20 + 7 + 1 unequal charges on the sphere S² with the Coulomb repulsion 1/r

28 classical particles lie on the unit sphere in ℝ³: 20 of kind A with charge q = 1, 7 of kind B with charge q = 2 and 1 of kind C with charge q = 4. A pair at chord distance r has the energy qq′ times 1/r. Enclose the lowest total energy E₀.

Bounds are rounded outwards (lower ones down, upper ones up). Unless stated otherwise, gaps come from the printed bounds.

With t = x·y = 1 − r²/2, two unit charges have f(t) = 1/(2 − 2t)^(1/2). The zonal polynomials of S² are P₁ = t, P₂ = (3t² − 1)/2, P₃ = (5t³ − 3t)/2, P₄ = (35t⁴ − 30t² + 3)/8, … By the addition theorem, Σ_ij z_i z_j P_k(t_ij) ≥ 0 for any weights z.

First take z = q. Then any h = Σ c_k P_k ≤ f with c₁, c₂, … ≥ 0 gives E₀ ≥ [1444c₀ − 64h(1)]/2, as Σq = 38 and Σq² = 64. That is the Delsarte–Yudin problem for M = 361/16 ≈ 22.563 equal particles. If their low multipoles vanished, a particle's partners would have Σ t^j = M⟨t^j⟩ − 1, with the uniform average ⟨t^j⟩, that is −1, 6.5208, −1, 3.5125, −1, 2.2232, … The best h of degree m touches f at the nodes t of their Gauss or Radau rule, with weights w, and proves 32 Σ w f. The table skips some m, and uses the unrounded t and w.
m | t (w) | f(t) | lower bound
1 | −0.046 (21.56) | 0.6913 | 476.9
2 | −1 (5.35), 0.268 (16.21) | 0.5000, 0.8268 | 514.4
3 | −0.602 (10.63), 0.494 (10.93) | 0.5587, 0.9942 | 537.7
4 | −1 (2.33), −0.337 (10.82), 0.593 (8.41) | 0.5000, 0.6114, 1.108 | 547.1
5 | −0.795 (5.71), −0.085 (9.28), 0.658 (6.57) | 0.5278, 0.6790, 1.209 | 552.39
7 | −0.904 (2.78), −0.505 (6.03), 0.106 (7.28), 0.693 (5.47) | 0.5125, 0.5764, 0.7478, 1.277 | 554.48

A single h touches f at the same t for all pairs, whatever their charges. Instead give pairs of the kinds a and b their own h_ab = c_ab + Σ G_k[a, b] P_k ≤ f. If the matrices G_k are positive semidefinite, each multipole term T_k = ½ Σ_ij q_i q_j G_k[a_i, a_j] P_k(t_ij) is nonnegative, and E is a constant plus Σ_pairs qq′(f − h_ab) + Σ T_k. A certificate of degree 3, checked in interval arithmetic, is
h_AA = 0.8249 + 0.557 P₁ + 0.309 P₂ + 0.154 P₃
h_AB = 0.8228 + 0.535 P₁ + 0.285 P₂ + 0.127 P₃
h_AC = 0.816 + 0.499 P₁ + 0.243 P₂ + 0.09 P₃
h_BB = 0.8195 + 0.517 P₁ + 0.264 P₂ + 0.105 P₃
h_BC = 0.811 + 0.48 P₁ + 0.225 P₂ + 0.074 P₃
The lone C has no pair of its own, and G_k[C, C] = 0.448, 0.192, 0.053. The G_k pass an exact positivity test, with determinants 1.4×10⁻⁶, 8.1×10⁻⁸, 9.0×10⁻⁹. The constant is qq′c_ab for each pair, less ½q² Σ_k G_k[a, a] for each particle:
E₀ ≥ 190 × 0.8249 + 280 × 0.8228 + 80 × 0.816 + 84 × 0.8195 + 56 × 0.811 − 10 × 1.02 − 14 × 0.886 − 8 × 0.693 = 538.501.

Semidefinite programs give the best certificates. The middle columns are the dual optimum's nearest shell with at least 0.05 partners, as t (partners), and are uncertified.
degree | A around A | A around B | A around C | B around B | B around C | lower bound | seconds
1 | −0.009 (19) | −0.037 (20) | −0.094 (20) | −0.065 (6) | −0.124 (7) | 477.1 | 0.1
2 | 0.319 (14.66) | 0.281 (15.14) | 0.2 (12.35) | 0.241 (4.11) | 0.156 (6.76) | 514.9 | 0.2
3 | 0.556 (10.32) | 0.508 (8.94) | 0.403 (10.65) | 0.457 (3.8) | 0.346 (3.49) | 538.7 | 0.2
6 | 0.775 (5.18) | 0.704 (3.46) | 0.536 (10.97) | 0.623 (3.41) | −0.244 (2.57) | 557.19 | 0.5
9 | 0.806 (2.97) | 0.728 (5.43) | 0.612 (7.79) | 0.625 (1.29) | −0.02 (3.59) | 558.936 | 0.7
15 | 0.805 (2.68) | 0.732 (5.93) | 0.614 (7.69) | 0.64 (0.6) | 0.005 (4.53) | 559.021 | 1.3
24 | 0.805 (2.68) | 0.732 (5.92) | 0.614 (7.69) | 0.639 (0.61) | −0.003 (4.58) | 559.023 | 2.0

The best of 800 numerical descents (point group C1) has its nearest pairs in these ranges (up to four in a row).
pairs | t (partners) | energy of all such pairs
A around A | 0.84 to 0.71 (3.4), 0.61 (0.1), 0.52 to −1 (15.5) | 163.4635
A around B | 0.76 to 0.66 (4), 0.36 to 0.11 (5.14), −0.01 to −0.1 (1.71), −0.2 to −0.8 (7.86) | 224.4459
A around C | 0.62 to 0.57 (8), 0.15 to 0.1 (3), −0.41 to −0.45 (2), −0.56 to −0.58 (2) | 64.8263
B around B | 0.65 to 0.61 (2.29), 0.13 (0.29), 0.05 to −0.002 (0.57), −0.16 to −0.2 (0.86) | 69.4027
B around C | 0.05 to −0.05 (5), −0.52 (1), −0.7 (1) | 37.0910
So 559.023 ≤ E₀ ≤ 559.230. Relative to the correlation energy (the 130.8 saved over random positions), the gap is 3.6% with a single h of degree 7, and with matrices 63% at degree 1, 34% at 2, 16% at 3, 1.6% at 6, 0.22% at 9, 0.16% at 15 and 0.16% at 24.

From unrounded values, the last gap comes from f − h on AA pairs (25%), f − h on AB pairs (11%), T₁ (10%), T₉ (8%) and other terms, each no larger (46% in all). In the degree-24 certificate, the top eigenvectors of G₁, G₂, …, times the charges, weight a C 3.35, 2.75, 2.07, 1.32, 0.55, −0.21, −0.91, −1.52 times as much as an A, against the charge ratio 4.